Boundary terms in a cluster bound for the attractive Hubbard model on the diamond chain at n = 2/3

Spin-½ electrons move on an infinite one-dimensional lattice with sites A, B and C in each cell. Each cell's bonds, with the far end's cell offset in brackets, are A–B, A–C, B–A(1), C–A(1). Coordination numbers are 4 for A, and 2 for B and C.

  H = −Σ_bonds t T_ij + Σ_sites U d_i,

with T_ij = Σ_σ (c†_iσ c_jσ + h.c.), n_i = n_i↑ + n_i↓ and d_i = n_i↑ n_i↓. Here t = 1 and U = −4. There are n = 2/3 electrons per site, or 2 per cell, and e is the ground-state energy per site.

Take the cluster A0 B0 C0 A1 B1, with sites numbered 1 to 5 in that order. Sites are named by position, so B1 is site B of cell 1. Which equalities between the means of equivalent operators raise its lower bound on e most, once the weights of H's own terms are optimized?

Bounds are rounded outwards (lower ones down, upper ones up). Gaps and percentages come from the printed numbers.

Averaging a ground state over the lattice's symmetries keeps its energy and gives equivalent terms equal means. The equivalent sites are B ~ C. So if a cluster operator h has the same total coefficient, for each type of term, as one cell of H − μ Σ n_i, then 3e − 2μ = ⟨h⟩, which is at least the lowest level λ of h over all sectors of particle number and Sᶻ. Each bound has its own best μ, and a cluster's means refer to a mixture of the lowest states of h with the right density. The cluster has the bonds 12 13 24 34 45. Equal weights give
  h = −0.8(T_12 + T_13 + T_24 + T_34 + T_45) − 2(d_1 + d_4) − (8/3)(d_2 + d_3 + d_5) − μ[0.5(n_1 + n_4) + (2/3)(n_2 + n_3 + n_5)],
and e ≥ −2.12857 at μ ≈ −2.52. The largest sector has 100 states. Some of the means that should agree are (uncertified)
  d_1 0.471, d_4 0.449;
  d_2 0.090, d_3 0.090, d_5 0.166;
  T_12 0.940, T_13 0.940, T_24 0.738, T_34 0.738, T_45 1.178;
  n_2 0.370, n_3 0.370, n_5 0.494.
The optimized weights, at μ = −2.28, round to
  h = −1.68(T_12 + T_13)/2 − 2.05(T_24 + T_34)/2 − 0.27 T_45 − 1.08 d_1 − 2.92 d_4 − 8.17(d_2 + d_3)/2 + 0.17 d_5 + 0.67 n_1 + 1.61 n_4 + 4.52(n_2 + n_3)/2 + 0.04 n_5.
With 0, 1, 2, … electrons the lowest levels are about 0.00, −0.34, −1.642, −1.639, −1.642, −1.52, −1.29, −0.92, −0.67, 1.02, 1.68. The proved minimum gives e ≥ [−1.64214 − 2.28 × 2]/3 = −2.06738. A separate certificate, not shown, has less rounded coefficients, and its own minimum over all particle numbers gives −2.06731.

Upper bounds come from trial states. Uncorrelated sites, filled at random so as to minimize just the on-site terms, have energy −4/3. A Hartree–Fock state with no appreciable local spins and about equal densities on equivalent sites gives e ≤ −1.89674. Matrix-product states of bond dimension 16, 40 and 100 give e ≤ −1.94846, −1.94946 and −1.94955. A gap is the distance from a lower bound to −1.94955, relative to the energy −4/3 + 1.94955 ≈ 0.61622 gained over the uncorrelated sites.

If operators F and G are equivalent in the lattice, a multiple of F − G may be added to h, and the best one forces ⟨F⟩ = ⟨G⟩. We write S_i for the spin at i, P_ij = c†_i↑ c†_i↓ c_j↓ c_j↑ + h.c., X_ij = Σ_σ (c†_iσ c_jσ + h.c.) n_i,−σ, Y_ij = Σ_σ (c†_iσ c_jσ + h.c.)(n_i,−σ − n_j,−σ)², S_ij = ½ c†_i σ c_j + h.c. (σ being the Pauli matrices) and R_kij = c†_k↑ c†_k↓ (c_i↓ c_j↑ + c_j↓ c_i↑) + h.c. For the five types of operator whose means disagree most, among simple ones on up to three orbitals, imposing just the most violated relation gives
  R_245 − R_524, with mean 0.065: e ≥ −2.06580;
  R_345 − R_534, with mean 0.065: e ≥ −2.06580;
  n_5 T_24 − n_2 T_45, with mean 0.036: e ≥ −2.06699;
  n_5 T_34 − n_3 T_45, with mean 0.036: e ≥ −2.06699;
  R_423 − R_123, with mean 0.035: e ≥ −2.06696.
Each step below makes such trials and keeps the best, reoptimizing all coefficients. An arrow is a translation, and ~ another symmetry.
step | F | G | their sites | ⟨F⟩, ⟨G⟩ before | both after | lower bound | its rise as a share of the starting gap
1 | R_245 | R_524 | B0 A1 B1 ~ B1 B0 A1 | 0.107, 0.042 | 0.068 | −2.06580 | 1.3%
2 | P_45 | P_24 | A1 B1 ~ B0 A1 | 0.325, 0.290 | 0.306 | −2.06502 | 0.7%
3 | X_41 | X_14 | A1 A0 ~ A0 A1 | −0.053, −0.076 | −0.056 | −2.06428 | 0.6%
4 | R_345 | R_534 | C0 A1 B1 ~ B1 C0 A1 | 0.083, 0.045 | 0.056 | −2.06364 | 0.5%
5 | R_312 | R_324 | C0 A0 B0 ~ C0 B0 A1 | 0.247, 0.214 | 0.231 | −2.06298 | 0.6%
6 | Y_13 | Y_45 | A0 C0 ~ A1 B1 | 0.695, 0.681 | 0.688 | −2.06277 | 0.2%
7 | X_54 | X_34 | B1 A1 ~ C0 A1 | 0.256, 0.243 | 0.243 | −2.06255 | 0.2%
8 | X_13 | X_43 | A0 C0 ~ A1 C0 | 0.539, 0.531 | 0.535 | −2.06243 | 0.1%
9 | R_412 | R_124 | A1 A0 B0 ~ A0 B0 A1 | 0.024, 0.014 | 0.019 | −2.06238 | 0.04%
10 | P_45 | P_12 | A1 B1 → A0 B0 | 0.289, 0.279 | 0.285 | −2.06229 | 0.1%
11 | S_5·S_34 | S_3·S_45 | B1 C0 A1 ~ C0 A1 B1 | −0.004, −0.009 | −0.006 | −2.06207 | 0.2%
12 | n_5 T_34 | n_3 T_45 | B1 C0 A1 ~ C0 A1 B1 | 0.323, 0.311 | 0.317 | −2.06198 | 0.1%
13 | Y_12 | Y_34 | A0 B0 ~ C0 A1 | 0.689, 0.682 | 0.685 | −2.06188 | 0.1%
14 | S_5·S_24 | S_2·S_45 | B1 B0 A1 ~ B0 A1 B1 | −0.005, −0.010 | −0.009 | −2.06165 | 0.2%
15 | X_45 | X_42 | A1 B1 ~ A1 B0 | 0.539, 0.532 | 0.535 | −2.06151 | 0.1%

At step 5 the largest mismatch, 0.035 between R_423 and R_123, would have gained 0.00036, against 0.00066 for the one kept.

Optimizing the weights of H's terms imposes 10 relations and gives −2.06731. Whole families add to that:
family | more relations | lower bound | share of that gap closed
+ R_kij | 10 | −2.06440 | 2.5%
+ X_ij | 12 | −2.06464 | 2.3%
+ n_i d_j | 12 | −2.06577 | 1.3%
+ S_k·S_ij | 10 | −2.06599 | 1.1%
+ n_k T_ij | 10 | −2.06603 | 1.1%
+ d_k T_ij | 10 | −2.06619 | 1.0%
+ S_i·S_j | 4 | −2.06620 | 0.9%
+ Y_ij | 4 | −2.06640 | 0.8%
+ n_k S_i·S_j | 10 | −2.06683 | 0.4%
+ d_i d_j | 4 | −2.06687 | 0.4%
+ d_k S_i·S_j | 10 | −2.06695 | 0.3%
+ the families on up to two orbitals together | 44 | −2.06159 | 4.9%
+ the families on up to three orbitals together | 106 | −2.05921 | 6.9%
The first eight families' largest mismatches at the optimized weights are R_245 0.107 against R_524 0.042; X_45 0.527 against X_42 0.498; n_2 d_1 0.084 against n_5 d_4 0.069; S_4·S_23 −0.111 against S_1·S_23 −0.119; n_5 T_24 0.346 against n_2 T_45 0.310; d_5 T_24 0.093 against d_2 T_45 0.074; S_4·S_5 −0.054 against S_1·S_2 −0.059; Y_12 0.703 against Y_45 0.682.
The families n_i n_j, P_ij and n_k n_i n_j, with ten relations in all, gain next to nothing alone and have no row. The last row took 4 s from a warm start, and the 15 chosen relations reach 72% of its gain over their starting point.

The gap 0.10966 of the best bound splits among the terms of H by the difference of their uncertified means:
term | coefficient per site | mean in the bound | in the best trial state | part of the gap
d_i on A | −4/3 | 0.486 | 0.580 | −0.125
d_i on B and C | −8/3 | 0.101 | 0.071 | 0.080
T_ij | −4/3 | 0.856 | 0.740 | 0.155

Result: −2.05921 ≤ e ≤ −1.94955, a gap of 18%. The lower bound comes from adding the families on up to three orbitals together, by a separate certificate that is not shown. The best mean-field energy found, −1.89674, is too high by 0.05281 to 0.16247.